Two atoms in a one-dimensional trap with a point barrier

Atoms A and B of masses 3 and 4 move on a continuous line, each in a harmonic trap with ħ = ω = 1, at whose centre sits a fixed point barrier C. Pairs repel by gδ(x − x′), with g(AB) = 3, g(AC) = 2 and g(BC) = 1. E is the third level of odd parity.

Bounds are rounded outwards (lower ones down, upper ones up). Gaps come from the printed numbers.

In mass-scaled coordinates this is a plane oscillator, where a pair of reduced mass μ makes a δ line of strength γ = g√μ: 3√(12/7) = 3.9279 for AB, 2√3 = 3.4641 for AC and 1√4 = 2.0000 for BC. Each ordering fills a wedge of angle φ, with cos²φ = (12/7) × 3/3² = 4/7 (40.89°) for BAC, cos²φ = (12/7) × 4/4² = 3/7 (49.11°) for ABC and φ = 90° for ACB. Free levels are 2, 2, 4, 4, 4, 4, 6, 6, …, and hard cores on all three pairs give 3 + 180°/90.00° in ACB, so 4 ≤ E ≤ 5.

Weinstein weakens each line by letting it act on only n Hermite modes. With G their free resolvent, each negative eigenvalue of 1/γ + G(ε) is a level lifted above ε. One mode for each line lifts this level by less than 0.01.

Rayleigh–Ritz with polynomials in each wedge's polar coordinates gives upper bounds. Gaps are relative to the shift from 4, about 0.565.
n | trial functions | lower | upper | gap | time
1 | hard cores | 4.00 | 5.00 | 177% | 0.12 s
2 | 18 | 4.56 | 4.98 | 74% | 0.14 s
4 | 60 | 4.56516 | 4.56536 | 0.035% | 0.18 s
8 | 126 | 4.5651923 | 4.5651986 | 0.0011% | 0.27 s
16 | 270 | 4.5651968 | 4.5651981 | 0.00023% | 0.54 s
32 | 432 | 4.56519774 | 4.56519803 | 5.1×10⁻⁵% | 1.3 s
So 4.56519774 ≤ E ≤ 4.56519803. Eight modes give 4.437 without AB (whose trial ⟨V⟩ is 0.008), 4.156 without AC (whose trial ⟨V⟩ is 0.166) and 4.165 without BC (whose trial ⟨V⟩ is 0.131).

The same methods enclose the other low levels of this symmetry.
level | free | bounds (lower at n = 8) | all cores hard
lowest | 2 | [2.643792, 2.643796] | 1 + 180°/90.00° ≈ 3.000 in ACB
second | 2 | [3.737036, 3.737116] | 1 + 180°/49.11° ≈ 4.665 in ABC
fourth | 4 | [4.668147, 4.668153] | 1 + 360°/90.00° ≈ 5.000 in ACB
fifth | 4 | [4.835565, 4.835568] | 1 + 180°/40.89° ≈ 5.402 in BAC
sixth | 4 | [5.63227, 5.63266] | 3 + 180°/49.11° ≈ 6.665 in ABC

Scaling all couplings:
g(AB), g(AC), g(BC) | lower at n = 16 | upper
0.3, 0.2, 0.1 | 4.0797802 | 4.0797803
1.5, 1, 0.5 | 4.3542688 | 4.3542692
6, 4, 2 | 4.7503466 | 4.7503488
30, 20, 10 | 4.9449267 | 4.9449277